Four estimates tested against bounds for the Bose–Hubbard model on a ring of seven sites

The bonds ⟨ij⟩ are 1–2, 1–7, 2–3, 3–4, 4–5, 5–6, 6–7. N bosons have H = −Σ t(bᵢ†bⱼ + bⱼ†bᵢ) + Σ U nᵢ(nᵢ − 1)/2. On which side of the lowest eigenvalue E₀ do the usual estimates from three moments of a state φ fall?
  (a) N = 3; t = 1; U = 6; φ is spread over all configurations
  (b) N = 3; t = 3; U = 8; φ is built from a configuration of lowest energy

Bounds are rounded outwards (lower ones down, upper ones up), while estimates and Ritz values are rounded to the nearest. Percentages come from the rounded numbers as printed.

(a) Use the symmetric wavefunction ψ of the N positions, labelled by the sites' occupations. A hop from a site with n bosons then carries a factor n. No off-diagonal element is positive, so by Perron–Frobenius some ground state is nonnegative and has every symmetry. Up to the site permutations (1 2 3 4 5 6 7) and (1 2)(3 7)(4 6), the amplitudes (with their weights) are ψ₁ on 3000000 (7), ψ₂ on 2100000 (42), ψ₃ on 2010000 (42), ψ₄ on 2001000 (42), ψ₅ on 1110000 (42), ψ₆ on 1101000 (84), ψ₇ on 1100100 (42), ψ₈ on 1010100 (42). The weight w counts the configurations that share an amplitude, times N!/Π nᵢ!. H is symmetric for the squared norm Σ wψ², and ⟨H⟩ = Σ wψ(Hψ)/Σ wψ². On the amplitudes, H acts as
  (Hψ)₁ = 18ψ₁ − 6ψ₂
  (Hψ)₂ = −ψ₁ + 4ψ₂ − ψ₃ − 2ψ₅
  (Hψ)₃ = −ψ₂ + 6ψ₃ − ψ₄ − 2ψ₅ − 2ψ₆
  (Hψ)₄ = −ψ₃ + 5ψ₄ − 2ψ₆ − 2ψ₇
  (Hψ)₅ = −2ψ₂ − 2ψ₃ − 2ψ₆
  (Hψ)₆ = −ψ₃ − ψ₄ − ψ₅ − ψ₆ − ψ₇ − ψ₈
  (Hψ)₇ = −2ψ₄ − 2ψ₆ − 2ψ₈
  (Hψ)₈ = −2ψ₆ − 2ψ₇ − 2ψ₈

φ = (1, 1, 1, 1, 1, 1, 1, 1) has Hφ = (12, 0, 0, 0, −6, −6, −6, −6) and H²φ = (216, 0, 24, 24, 12, 24, 24, 36). Its means of H, H² and H³ are −1176/343, 8568/343, −12096/343, so its energy is η = −24/7, with variance σ² = 648/49 and third central moment κ = 6912/49. In the span of φ and Hφ, the Ritz values are η + y ± √(y² + σ²) with y = κ/(2σ²), here 40/21 ± √(256/9 + 648/49) ≈ −4.550, 8.360, and φ's squared overlap with the lower state is p = [1 + y/√(y² + σ²)]/2 ≈ 0.913.

For any positive ψ, the lowest level is a weighted average of the entry-by-entry ratios Hψ/ψ, as the overlap of ψ with that nonnegative ground state shows. So the least ratio is a lower bound (Barta), while ⟨H⟩ is an upper bound. ψ = (3, 8, 15, 20, 26, 42, 49, 60) gives Hψ = (6, −38, −74, −97, −130, −212, −244, −302), with ratios of about 2, −4.75, −4.93, −4.85, −5, −5.05, −4.98, −5.03. The least gives E₀ ≥ −106/21 ≥ −5.0477, and ⟨H⟩ = (126 − 12768 − 46620 − 81480 − 141960 − 747936 − 502152 − 761040)/(63 + 2688 + 9450 + 16800 + 28392 + 148176 + 100842 + 151200) = −9930/1981 ≤ −5.0126.

Hence −5.0477 ≤ E₀ ≤ −5.0126, a gap of 0.70% of the trial energy's depth below the best unsymmetrized configuration (at 0). Numerically (uncertified) E₀ ≈ −5.0133, so the lower bound has 98% of the slack.

Set against that enclosure, the estimates from φ (with the Ritz values and p unrounded) are
  Weinstein, η − σ: −7.065, below E₀
  Temple, η − σ²/(β − η) with the upper Ritz value for β: −4.550, above E₀
  Davidson, which multiplies the lower Ritz value's gain on η by 2 − p: −4.648, above E₀
  connected moments, η − σ⁴/κ: −4.668, above E₀
Temple's formula has returned the lower Ritz value, an upper bound: it needs a β that is at most the second level.

(b) Now
  (Hψ)₁ = 24ψ₁ − 18ψ₂
  (Hψ)₂ = −3ψ₁ + 2ψ₂ − 3ψ₃ − 6ψ₅
  (Hψ)₃ = −3ψ₂ + 8ψ₃ − 3ψ₄ − 6ψ₅ − 6ψ₆
  (Hψ)₄ = −3ψ₃ + 5ψ₄ − 6ψ₆ − 6ψ₇
  (Hψ)₅ = −6ψ₂ − 6ψ₃ − 6ψ₆
  (Hψ)₆ = −3ψ₃ − 3ψ₄ − 3ψ₅ − 3ψ₆ − 3ψ₇ − 3ψ₈
  (Hψ)₇ = −6ψ₄ − 6ψ₆ − 6ψ₈
  (Hψ)₈ = −6ψ₆ − 6ψ₇ − 6ψ₈

φ = (0, 0, 0, 0, 1, 0, 0, 0) has Hφ = (0, −6, −6, 0, 0, −3, 0, 0) and H²φ = (108, 6, −12, 36, 90, 27, 18, 18). Its means of H, H² and H³ are 0/42, 3780/42, −5292/42, so η = 0, with σ² = 90 and κ = −126. The Ritz values are −7/10 ± √(49/100 + 90) ≈ −10.213, 8.813, and p ≈ 0.463.

ψ = (9, 18, 27, 32, 35, 47, 52, 59) gives Hψ = (−108, −282, −426, −515, −552, −756, −828, −948), with ratios of about −12, −15.67, −15.78, −16.09, −15.77, −16.09, −15.92, −16.07. The least gives E₀ ≥ −515/32 ≥ −16.0938, and ⟨H⟩ = (−6804 − 213192 − 483084 − 692160 − 811440 − 2984688 − 1808352 − 2349144)/(567 + 13608 + 30618 + 43008 + 51450 + 185556 + 113568 + 146202) ≤ −15.9925.

Hence −16.0938 ≤ E₀ ≤ −15.9925, a gap of 0.63% of the trial energy's depth below the best unsymmetrized configuration (at 0). Numerically E₀ ≈ −15.9946, so the lower bound has 98% of the slack.

Set against that enclosure, the estimates from φ (with the Ritz values and p unrounded) are
  Weinstein: −9.487, above E₀
  Temple: −10.213, above E₀
  Davidson: −15.695, above E₀
  connected moments: 64.286, above E₀
Weinstein's interval η ± σ always holds some level, but here not the lowest.